Temple and Lehmann bounds for a power plus a logarithm in the s wave

In the continuum in three dimensions, H = −∇² + V(r) (ħ = 1, mass ½), with V(r) = r² + ln r. Bound the lowest level E with ℓ = 0, using N-term polynomials in r times r e^(−1.5r) or in r² times r e^(−0.6r²) as reduced radial functions. Errors are relative to the kinetic energy.

Bounds are rounded outwards (lower ones down, upper ones up), and Temple's parameter ρ is rounded down. Errors and the gap come from the printed numbers.

Temple's bound, E ≥ ⟨H⟩ − σ²/(ρ − ⟨H⟩) with σ² = ⟨H²⟩ − ⟨H⟩², follows from (H − E)(H − ρ) ≥ 0. It needs a ρ above ⟨H⟩ and no higher than the rest of this sector's spectrum. Interval arithmetic shows V ≥ 28.282 − 0.00298356/sinh²(0.23r) − 28.952699 sech²(0.23r). That Pöschl–Teller potential, a constant plus α²s(s − 1)/sinh²(αr) − α²b(b + 1) sech²(αr) with α = 0.23, s = 0.94 and b = 22.9, adds −α²(b − s − 2n)² to that constant for n nodes. It therefore has its second level at 28.282 − (0.23·19.96)² ≈ 7.207, so take ρ = 7.2. For reference, node counting gives 2.971241 < E < 2.971242, with a kinetic energy near 1.77. The tables give the N-term Ritz upper bound, that state's variance and Temple bound, and Lehmann's lower bound. Brackets give errors from the middle of the node count's interval.

For u = r e^(−1.5r), Hu/u = 3/r − 2.25 + r² + ln r. ⟨1/r⟩ = 3/2 = 1.5, ⟨r²⟩ = 4/3 ≈ 1.333333 and ⟨ln r⟩ ≈ −0.1758280, so ⟨H⟩ ≈ 3.40751. The square is 9/r² − 13.5/r + 5.0625 + 6r − 4.5r² + r⁴ + ln²(r) + 6 ln(r)/r − 4.5 ln r + 2r² ln r, so ⟨H²⟩ ≈ 40.5000 − 20.2500 + 5.0625 + 6.0000 − 6.0000 + 4.4444 + 0.4258 − 6.0825 + 0.7912 + 1.0867 ≈ 25.978 and σ² ≈ 14.367. Temple subtracts 14.367/3.7925 ≈ 3.788.
With u normalized and ru added, the matrices of 1, H and H² are S ≈ [[1, 1], [1, 1.33333]], H ≈ [[3.40751, 3.12973], [3.12973, 5.98778]] and G ≈ [[25.9782, 4.67778], [4.67778, 43.284]]. From the unrounded entries, Ritz's equation is λ² − 12.8150λ + 31.8246 ≈ 0. Lehmann's bound, the best Temple bound in the span, is the root below ρ of det(G − ρH − λ(H − ρS)), here λ² − 52.7331λ + 111.094 ≈ 0.
N | Ritz | its σ² | its Temple bound | Lehmann
1 | 3.41 (25%) | 14.4 | −0.39 (190%) | −0.39 (190%)
2 | 3.37 (23%) | 9.75 | 0.82 (122%) | 2.19 (44%)
3 | 3.041 (3.9%) | 1.09 | 2.77 (11%) | 2.878 (5.3%)
4 | 2.991 (1.1%) | 1.49 | 2.63 (19%) | 2.903 (3.9%)
6 | 2.9762 (0.28%) | 0.187 | 2.931 (2.3%) | 2.960 (0.64%)
8 | 2.97204 (0.045%) | 0.128 | 2.941 (1.7%) | 2.9659 (0.30%)
At N = 8 (90 ms), the Ritz state's innermost 1% of probability carries 83% of σ², and its outermost 1% carries 6%.

For u = r e^(−0.6r²), Hu/u = 3.6 − 0.44r² + ln r. ⟨r²⟩ = 5/4 = 1.25 and ⟨ln r⟩ ≈ −0.0729158, so ⟨H⟩ ≈ 2.977084. The square is 12.96 − 3.168r² + 0.1936r⁴ + ln²(r) + 7.2 ln r − 0.88r² ln r, so ⟨H²⟩ ≈ 12.960000 − 3.960000 + 0.504167 + 0.239017 − 0.524994 − 0.286459 ≈ 8.93173 and σ² ≈ 0.06870. Temple subtracts 0.06870/4.223 ≈ 0.01627.
Adding r²u gives S ≈ [[1, 1.25], [1.25, 2.60417]], H ≈ [[2.97708, 3.67969], [3.67969, 12.232]] and G ≈ [[8.93173, 10.7471], [10.7471, 69.8403]]. From the unrounded entries, Ritz's equation is λ² − 10.35417λ + 21.96053 ≈ 0. Lehmann's is λ² − 11.62232λ + 25.64517 ≈ 0.
N | Ritz | its σ² | its Temple bound | Lehmann
1 | 2.9771 (0.33%) | 0.0687 | 2.960 (0.64%) | 2.960 (0.64%)
2 | 2.9768 (0.31%) | 0.0673 | 2.960 (0.64%) | 2.960 (0.64%)
3 | 2.97271 (0.083%) | 0.0312 | 2.9653 (0.34%) | 2.9662 (0.28%)
4 | 2.97200 (0.043%) | 0.0216 | 2.9668 (0.25%) | 2.9671 (0.23%)
6 | 2.97152 (0.016%) | 0.0118 | 2.9687 (0.14%) | 2.9688 (0.14%)
8 | 2.97138 (0.0078%) | 0.00764 | 2.9695 (0.098%) | 2.9695 (0.098%)
At N = 8 (0.6 s), the Ritz state's innermost 1% of probability carries 59% of σ², and its outermost 1% carries 5%. The node count's ρ = 7.33 would take Lehmann's bound to 2.9701 (0.064%).

With ρ = 7.2, the tables give at best 2.9695 ≤ E ≤ 2.97138, a gap of 0.11%.